Thermal magnetization of the spin-½ Heisenberg antiferromagnet in a field on the kagome lattice at T = 10

The infinite kagome lattice has sites A, B and C in each cell (x,y). The bonds are A–B, A–B(−1,0), A–C, A–C(0,−1), B–C, B–C(1,−1) and their translates, where a bare letter means cell 0. Each site has Pauli matrices σ = (X, Y, Z), and H is the sum of σᵢ·σⱼ over bonds and −Zᵢ over sites. Bound ⟨Z₁⟩, where spin 1 is on A, in any equilibrium state at temperature T = 10 that has all of H's symmetries.

Bounds are rounded outwards (lower ones down, upper ones up), unless marked "about". Gaps come from the printed numbers.

In equilibrium no local operator a can lower the free energy, which gives the energy–entropy balance ⟨a†[H,a]⟩/T ≥ ⟨a†a⟩ ln(⟨a†a⟩/⟨aa†⟩). The right side is convex, and so at least its tangent (1 + t)⟨a†a⟩ − c⟨aa†⟩ whenever c ≥ eᵗ.

Number the nearby sites 2 = B, 3 = B(−1,0), 4 = C, 5 = C(0,−1), 6 = A(1,0), 7 = C(1,−1). Then [H, X₁] = −2iZ₁Y₂ + 2iY₁Z₂ − 2iZ₁Y₃ + 2iY₁Z₃ − 2iZ₁Y₄ + 2iY₁Z₄ − 2iZ₁Y₅ + 2iY₁Z₅ − 2iY₁ and [H, Z₁] = −2iY₁X₂ + 2iX₁Y₂ − 2iY₁X₃ + 2iX₁Y₃ − 2iY₁X₄ + 2iX₁Y₄ − 2iY₁X₅ + 2iX₁Y₅, and so on. Symmetry, with complex conjugation, reduces the averages needed below to m₁ = ⟨Z₁⟩, m₂ = ⟨X₁X₂⟩ and m₃ = ⟨Z₁Z₂⟩. Each inequality is scaled to whole numbers.

For a lower bound:
a = X₂ + iY₂ has ⟨a†a⟩ = 2 − 2m₁, ⟨aa†⟩ = 2 + 2m₁ and ⟨a†[H,a]⟩ = −4 + 20m₁ − 16m₂ − 16m₃, and with t = 1/4, c = 9/7 gives −23 + 495m₁ − 112m₂ − 112m₃ ≥ 0.
The positive operator (1 + Z₂Z₄)(1 + Z₁Z₄) gives 1 + 3m₃ ≥ 0.
The positive operator (1 + X₂X₄)(1 + X₁X₄) gives 1 + 3m₂ ≥ 0.
Added with weights 1, 36, 36, these make 49 + 495m₁ − 4m₂ − 4m₃ ≥ 0. As no m exceeds 1 in size, m₁ ≥ −19/165, about −0.115.

For an upper bound:
a = X₂ − iY₂ has ⟨a†a⟩ = 2 + 2m₁, ⟨aa†⟩ = 2 − 2m₁ and ⟨a†[H,a]⟩ = 4 − 12m₁ − 16m₂ − 16m₃, and with t = 1/2, c = 5/3 gives 11 − 113m₁ − 24m₂ − 24m₃ ≥ 0.
The positive operator (1 + Z₂Z₄)(1 + Z₁Z₄) gives 1 + 3m₃ ≥ 0.
The positive operator (1 + X₂X₄)(1 + X₁X₄) gives 1 + 3m₂ ≥ 0.
Added with weights 1, 8, 8, these make 27 − 113m₁ ≥ 0. So m₁ ≤ 27/113, about 0.239.

Imposing this for every a on k connected sites, at 12 equally spaced t up to ±0.6875, with stationarity and positive density matrices on k + 1 sites, is a semidefinite program. Gaps are relative to the last interval's midpoint, 0.0670.
k | shapes of k sites | unknown averages | m₁ ≥ | m₁ ≤ | gap | time
1 | 1 | 3 | −0.237 | 0.315 | 824% | 0.09 s
2 | 1 | 15 | −0.003 | 0.133 | 203% | 0.1 s
3 | 3 | 81 | 0.024 | 0.110 | 128% | 5 s

At k = 3, the range is [−1.000, 1.000] without the balance inequalities, [0.010, 0.173] with only the negative t, [0.023, 0.110] with only the positive t, and [0.023, 0.111] with four t up to ±0.5625. Leaving out stationarity changes neither end by as much as 0.001. At other temperatures, with the t spaced to suit, it is [0.019, 0.026] at T = 40, [0.029, 0.053] at T = 20, [−0.024, 0.211] at T = 5 and [−0.100, 0.324] at T = 5/2.